Magnetization steps of spins 3/2 on a 12-site fragment of the face-centred cubic lattice

All 12 sites have spin s = 3/2. H = Σ J Sᵢ·Sⱼ over 19 bonds:
J = 1 on 1–2, 1–4, 1–5, 2–3, 2–4, 2–5, 3–5, 4–5, 5–7, 6–7, 6–8, 8–9, 8–10, 8–11, 8–12, 9–11, 9–12, 10–11, 11–12
Bound the lowest energy E(S) of each total spin. With M the total Sᶻ, which M are provably the ground state's in H − hM?

Bounds on E(S) are rounded outwards (lower ones down, upper ones up), and the largest ε is rounded up. Gaps, steps and percentages come from the printed numbers.

The polarized state has E(18) = 19×2.25 = 42.75. A magnon Σ uᵢS⁻ᵢ lowers this by ε if εuᵢ = Σⱼ J sⱼ(uᵢ − uⱼ). Here Σⱼ J sⱼ is 4.5 on {1,4,9,12}, 6 on {2,11}, 3 on {3,6,7,10} and 7.5 on {5,8}, which leads to ε(ε − 3/2)(ε − 3)²(ε − 6)²(ε − 15/2)²(ε − 9)(ε³ − (27/2)ε² + (81/2)ε − 27/4) = 0. The largest ε is the top root of ε³ − (27/2)ε² + (81/2)ε − 27/4, just under 9.1583. With each spin split into 2s spins 1/2, magnons are bosons whose hard cores and SᶻSᶻ repulsion (J > 0) only raise the energy, so E(18 − k) ≥ 42.75 − 9.1583k, and ε is the saturation field.

For S = 12, split H − 5.95M into solvable pieces, whose minima add up to a lower bound. S(A) sums the spins on the sites A, and a ⊗ b → c gives the sizes of two spins and of their sum. M′ is a piece's own M:
  0.3 S₁·S₄ − 0.9M′ is least at 3/2 ⊗ 3/2 → 2: 0.3×(−0.75) − 0.9×2 = −2.025; likewise S₉·S₁₂
  0.3 S₂·S₃ − 0.85M′ is least at 3/2 ⊗ 3/2 → 2: 0.3×(−0.75) − 0.85×2 = −1.925; likewise S₁₀·S₁₁
  0.1 S₅·S₇ − 0.1M′ is least at 3/2 ⊗ 3/2 → 0: 0.1×(−3.75) − 0.1×0 = −0.375; likewise S₆·S₈
  S₆·S₇ − 3M′ is least at 3/2 ⊗ 3/2 → 2: −0.75 − 3×2 = −6.75
  0.1 S₂·S(1,3) − 0.45M′ is least at 3/2 ⊗ 3 → 7/2: 0.1×0 − 0.45×(7/2) = −1.575; likewise S₂·S(3,4), S₁₁·S(9,10) and S₁₁·S(10,12)
  0.2 S₂·S(1,3,4) − 1.2M′ is least at 3/2 ⊗ 9/2 → 5: 0.2×0.75 − 1.2×5 = −5.85; likewise S₁₁·S(9,10,12)
  0.1 S₅·S(1,7) − 0.25M′ is least at 3/2 ⊗ 3 → 3/2: 0.1×(−6) − 0.25×(3/2) = −0.975; likewise S₅·S(4,7), S₈·S(6,9) and S₈·S(6,12)
  0.3 S₅·S(3,7) − 0.75M′ is least at 3/2 ⊗ 3 → 3/2: 0.3×(−6) − 0.75×(3/2) = −2.925; likewise S₈·S(6,10)
  0.2 S₅·S(1,3,7) − 0.8M′ is least at 3/2 ⊗ 9/2 → 3: 0.2×(−8.25) − 0.8×3 = −4.05; likewise S₅·S(3,4,7), S₈·S(6,9,10) and S₈·S(6,10,12)
  0.15 S(2,3,5)² − 0.65M′ is least at spin 3/2: 0.15×3.75 − 0.65×(3/2) = −0.4125; likewise S(8,10,11)²
  0.35 S(1,2,4,5)² − 2.35M′ is least at spin 3: 0.35×12 − 2.35×3 = −2.85; likewise S(8,9,11,12)²
Bonds in several pieces get their full J: 0.7 + 0.2 + 0.1 = 1 on 1–2, 1–5; 0.7 + 0.3 = 1 on 1–4, 2–5; 2×0.3 + 0.2 + 2×0.1 = 1 on 2–3; 2×0.3 + 2×0.2 = 1 on 3–5; 0.3 + 2×0.2 + 3×0.1 = 1 on 5–7 (and bonds equivalent by symmetry). The pieces' fields total 2.35 + 1.2 + 0.9 + 0.8 + 0.45 + 0.25 = 5.95 on 1, 4, 9, 12; 2.35 + 1.2 + 0.85 + 0.65 + 2×0.45 = 5.95 on 2, 11; 1.2 + 0.85 + 2×0.8 + 0.75 + 0.65 + 2×0.45 = 5.95 on 3, 10; 2.35 + 2×0.8 + 0.75 + 0.65 + 2×0.25 + 0.1 = 5.95 on 5, 8; 3 + 2×0.8 + 0.75 + 2×0.25 + 0.1 = 5.95 on 6, 7. Subtract the squares' s(s+1) terms, 13.875. The sum is −2×2.025 − 2×1.925 − 2×0.375 − 6.75 − 4×1.575 − 2×5.85 − 4×0.975 − 2×2.925 − 4×4.05 − 2×0.4125 − 2×2.85 − 13.875 = −79.75, so at M = S, E(S) ≥ −79.75 + 5.95S.

A moment bound minimizes ⟨H⟩ requiring only ⟨O†O⟩ ≥ 0 for spin polynomials O of a given degree (at degree 3, scalars and vectors on connected sites), and that S² acts as S(S+1) in the moments used. From degree 2 it also uses two facts about a sector's lowest state: ⟨[H, Sᵢ·Sⱼ×Sₖ]⟩ = 0, and ⟨[O, [H, O]]⟩ ≥ 0 for O = Σ c Sᵢ·Sⱼ. At S = 12 the sizes are 26 (<0.1 s), 654 (0.6 s) and 2073 (6 s) moments. Certified bounds on E(S), with the pieces retuned for each S:
S | multiplets | magnons ≥ | pieces ≥ | degree 1 ≥ | degree 2 ≥ | degree 3 ≥ | trial ≤
17 | 11 | 33.591 | 32.805 | 12.330 | 33.364 | 33.590 | 33.592
16 | 66 | 24.433 | 22.861 | 3.976 | 24.509 | 24.576 | 24.582
15 | 286 | 15.275 | 14.163 | −3.751 | 16.186 | 16.265 | 16.440
14 | 989 | 6.116 | 5.793 | −9.313 | 8.400 | 8.485 | 8.501
13 | 2871 | −3.042 | −1.573 | −14.375 | 1.163 | 1.241 | 1.433
12 | 7216 | −12.200 | −8.209 | −18.937 | −5.473 | −5.456 | −5.454
11 | 16,016 | −21.359 | −14.190 | −23.001 | −10.272 | −10.041 | −10.001
10 | 31,812 | −30.517 | −19.622 | −26.667 | −14.587 | −14.552 | −14.549
9 | 57,068 | −39.675 | −24.439 | −30.001 | −18.429 | −18.378 | −18.140
8 | 93,016 | −48.833 | −28.292 | −33.001 | −21.813 | −21.737 | −21.730
7 | 138,216 | −57.992 | −31.412 | −35.667 | −24.775 | −24.650 | −24.429
6 | 187,396 | −67.150 | −34.125 | −37.855 | −27.353 | −27.196 | −27.117
5 | 231,308 | −76.308 | −35.750 | −39.211 | −29.338 | −29.213 | −29.193
4 | 258,192 | −85.467 | −36.750 | −40.046 | −30.390 | −30.291 | −30.263
3 | 256,816 | −94.625 | −36.750 | −40.585 | −30.966 | −30.874 | −30.784
2 | 220,286 | −103.783 | −36.750 | −40.935 | −31.316 | −31.251 | −31.083
1 | 149,226 | −112.942 | −36.750 | −41.149 | −31.517 | −31.476 | −31.266
0 | 52,844 | −122.100 | −36.750 | −41.251 | −31.604 | −31.580 | −31.306

Relative to the spectrum's width, about 42.75 + 31.306 = 74.056, the worst gaps to the trial energies are 123% for magnons (at S = 0), 9.5% for pieces (at S = 6), 29% for degree 1 (at S = 17), 0.47% for degree 2 (at S = 7) and 0.37% for degree 3 (at S = 0).

M = S is lowest wherever its trial energy − hS is below the lower bound − hS′ of every other spin S′. That proves these steps below saturation:
  M = 3 between h = −30.784 + 31.251 = 0.467 and −30.291 + 30.784 = 0.493
  M = 4 between h = −30.263 + 30.874 = 0.611 and −29.213 + 30.263 = 1.05
  M = 5 between h = −29.193 + 30.291 = 1.098 and −27.196 + 29.193 = 1.997
  M = 6 between h = −27.117 + 29.213 = 2.096 and −24.65 + 27.117 = 2.467
  M = 8 between h = −21.73 + 24.65 = 2.92 and −18.378 + 21.73 = 3.352
  M = 10 between h = −14.549 + 18.378 = 3.829 and −10.041 + 14.549 = 4.508
  M = 12 between h = −5.454 + 10.041 = 4.587 and 1.241 + 5.454 = 6.695
  M = 13 between h = 1.433 + 5.456 = 6.889 and 8.485 − 1.433 = 7.052
  M = 14 between h = 8.501 − 1.241 = 7.26 and 16.265 − 8.501 = 7.764
  M = 15 between h = 16.44 − 8.485 = 7.955 and 24.576 − 16.44 = 8.136
  M = 16 between h = 24.582 − 16.265 = 8.317 and 33.591 − 24.582 = 9.009
  M = 17 between h = 33.592 − 24.576 = 9.016 and 42.75 − 33.592 = 9.158
The widest of these, at 2/3 of the full M, spans 23% of the saturation field. The table leaves M = 0, 1, 2, 7, 9 and 11 undecided.